Is there a complete gap above band 4 of a base-centred orthorhombic lattice with space group C222₁?

An atom in the infinite continuum has H = −∇² + V with

V = 3 cos x cos y − 3 cos x sin y sin z − 3 sin x cos y cos z.

The coordinates are the phases bᵢ·r of the conventional cell's reciprocal basis, so ∇² = ∂x² + 1.5∂y² + 2∂z², with energies in units of ħ²b₁²/2m. Reciprocal vectors G = (h, j, l) have integer entries with h + j even, and |G|² = h² + 1.5j² + 2l². Bound Δ = min E₅(k) − max E₄(k), over the whole Brillouin zone of the primitive cell.

Bounds are rounded outwards (lower ones down, upper ones up), and squared distances are rounded up. Percentages and bounds on Δ come from the printed numbers, unless marked “before rounding” or “by slope”.

Term by term V ≥ −(3×1 + 3×1 + 3×1) = −9, and subdividing the cell proves V ≥ v = −4.25. Treated as separate oscillators (uncertified), the wells give Δ ≈ 1.6.

well at (in units of π) | per primitive cell | V | curvatures κ | quanta √(2κ) | lowest level
(0, 3/4, 1/2) | 2 | −4.24 | 1.24, 6.36, 7.24 | 1.57, 3.57, 3.81 | 0.24
(3/4, 0, 0) | 2 | −4.24 | 1.48, 4.24, 9.13 | 1.72, 2.91, 4.27 | 0.21

Symmetry and time reversal leave 1/8 of the zone, a polyhedron with corners Γ = (0, 0, 0), (0, 0, 1/2), (1, 0, 0), (1, 1/6, 0), (0, 5/6, 0), (1, 0, 1/2), (1, 1/6, 1/2) and (0, 5/6, 1/2), where |k|² ≤ 37/24. Plane waves up to a cutoff give upper bounds. On the rest H(k) ≥ d(G) = (|G| − |k|max)² − 4.25. If every d exceeds 2.4, subtracting Σ V|G⟩⟨G|V/(d − 2.4) over them (Schur) gives a lower matrix, whose levels below 2.4 are lower bounds at every k. Where a coarse search puts the edges, the two matrices give:

G² up to | waves | least d | E₄ at (0, 0, 1/4) | E₅ at (1, 0, 1/4)
8 | 29 | (√10 − 1.24)² − 4.25 ≈ −0.6 | ≤ 2.168, no lower bound | ≤ 1.672, no lower bound
14.5 | 73 | (√16 − 1.24)² − 4.25 ≈ 3.4 | [1.865, 1.992] | [1.350, 1.478]
24.5 | 159 | (√26 − 1.24)² − 4.25 ≈ 10.6 | [1.97599, 1.97665] | [1.4553, 1.4569]
36 | 267 | (√38 − 1.24)² − 4.25 ≈ 20.0 | [1.976364, 1.976382] | [1.456033, 1.456071]

With 267 waves, the symmetry points and corners (not all listed) show that Δ ≤ 1.633 − 1.969 = −0.336:

k | levels for V = 0 | lower bands, roughly | E₄ | E₅
Γ | 0, 2 (×2), 5/2 (×4) | −1.19, 0.35, 0.40 | [1.969, 1.970] | [2.066, 2.067]
(0, 0, 1/2) | 1/2 (×2), 3 (×8) | −0.76, −0.76, 1.56 | [1.562, 1.563] | [2.346, 2.347]
(1/2, 1/2, 0) | 5/8 (×2), 21/8 (×6) | −1.03, 0.04, 0.53 | [1.626, 1.627] | [1.725, 1.726]
(1, 0, 0) | 1 (×2), 3/2 (×2), 3 (×4) | −0.88, 0.06, 0.34 | [1.400, 1.401] | [1.654, 1.655]
(1/2, 1/2, 1/2) | 9/8 (×4), 25/8 (×4) | −0.63, −0.63, 0.93 | [0.927, 0.928] | [2.205, 2.206]
(1, 1/6, 1/2) | 37/24 (×6) | −0.52, −0.52, 0.79 | [0.793, 0.795] | [1.632, 1.633]

In between, use that H(k) − |k|² is affine in k. Cut the domain into six cells and freeze the four lowest states of each centre. Their top Ritz value is at least E₄ and convex in k, so the corners prove E₄ ≤ 3.238:

corners | top Ritz value there
Γ, (0, 0, 1/2), (1, 0, 1/2), (1, 1/6, 1/2) | 3.101, 2.170, 1.115, 1.137
Γ, (0, 0, 1/2), (1, 1/6, 1/2), (0, 5/6, 1/2) | 3.238, 1.980, 1.628, 1.624
Γ, (1, 0, 0), (1, 0, 1/2), (1, 1/6, 1/2) | 3.083, 1.807, 1.092, 1.126
Γ, (1, 0, 0), (1, 1/6, 0), (1, 1/6, 1/2) | 2.917, 1.665, 1.708, 1.529
Γ, (1, 1/6, 0), (0, 5/6, 0), (0, 5/6, 1/2) | 2.470, 3.204, 1.902, 1.977
Γ, (1, 1/6, 0), (1, 1/6, 1/2), (0, 5/6, 1/2) | 3.023, 2.236, 1.427, 2.460

For E₅, cut the domain afresh, and in each cell add to the lower matrix a large multiple of the projector on the centre's four lowest states. That has rank four, so the least eigenvalue μ is still at most E₅. For any point c, μ − |k − c|² is concave in k, so its least value at the corners bounds the whole cell. With rounded entries this gives E₅ ≥ 0.213:

corners | μ there | c | squared distance to c | least difference
Γ, (0, 0, 1/2), (1, 0, 1/2), (1, 1/6, 1/2) | 1.235, 2.099, 1.436, 1.441 | (0.43, 0.07, 0.22) | 0.290, 0.350, 0.490, 0.496 | 0.945
Γ, (0, 0, 1/2), (1, 1/6, 1/2), (0, 5/6, 1/2) | 1.330, 2.103, 1.165, 1.117 | (0.37, 0.39, 0.38) | 0.654, 0.394, 0.501, 0.461 | 0.656
Γ, (1, 0, 0), (1, 0, 1/2), (1, 1/6, 1/2) | 1.196, 1.427, 1.357, 1.337 | (0.45, 0.08, 0.23) | 0.318, 0.418, 0.458, 0.460 | 0.877
Γ, (1, 0, 0), (1, 1/6, 0), (1, 1/6, 1/2) | 1.403, 1.507, 1.541, 0.992 | (0.63, 0.11, 0.32) | 0.620, 0.360, 0.347, 0.207 | 0.783
Γ, (1, 1/6, 0), (0, 5/6, 0), (0, 5/6, 1/2) | 1.660, 0.687, 1.370, 0.831 | (0.53, 0.48, 0.23) | 0.733, 0.474, 0.574, 0.614 | 0.213
Γ, (1, 1/6, 0), (1, 1/6, 1/2), (0, 5/6, 1/2) | 1.254, 1.313, 1.125, 0.959 | (0.38, 0.46, 0.34) | 0.693, 0.745, 0.565, 0.405 | 0.554

Conversely, E₄ ≥ 1.99162 at (0, 0, 3/16) and E₅ ≤ 1.45537 at (1, 0, 17/64), both found by the bisection below, so Δ ≤ −0.53625. The slack is the distance to that, as a share of its size. Now bisect the worst cell repeatedly, each half keeping its parent's bound if that is better. Here the corner values and distances aren't rounded. For comparison, the last column uses only that √(E + 4.25) has slope at most 1 in k, with at least as many cells.

cells | max E₄ ≤ | min E₅ ≥ | Δ ≥ | slack | time | Δ ≥, by slope
6 + 6 | 3.238 | 0.215 | −3.023 | 464% | 1.0 s | −8.392
8 + 8 | 3.204 | 0.581 | −2.623 | 389% | 1.6 s | −7.518
40 + 40 | 2.265 | 1.296 | −0.969 | 81% | 9.4 s | −4.491
200 + 200 | 2.038 | 1.436 | −0.602 | 12% | 40 s | −2.566
800 + 800 | 1.99189 | 1.45526 | −0.53663 | 0.071% | 170 s | −1.561

So −0.53663 ≤ Δ ≤ −0.53625, and the bands overlap. Before rounding, the cutoff's uncertainty in the two levels behind the upper bound makes up 13% of this interval. Discarding the cells whose bounds rule them out puts the maximum within 0.18 of (0, 0, 3/16) and the minimum within 0.18 of (1, 0, 17/64), up to symmetry, so the overlap is indirect. The symmetry points and corners alone overestimate Δ by at least 1.632 − 1.97 + 0.5362 = 0.1982.

The same proof at other depths gives:

V scaled by | max E₄ | min E₅ | Δ
0.5 | [2.653, 2.667] | [1.711, 1.725] | [−0.956, −0.928]
1 | [1.99162, 1.99189] | [1.45526, 1.45537] | [−0.53663, −0.53625]
1.5 | [1.201, 1.204] | [0.931, 0.944] | [−0.273, −0.257]
2 | [0.011, 0.017] | [0.223, 0.235] | [0.206, 0.224]

The gap opens between 1.5 and 2 times this depth.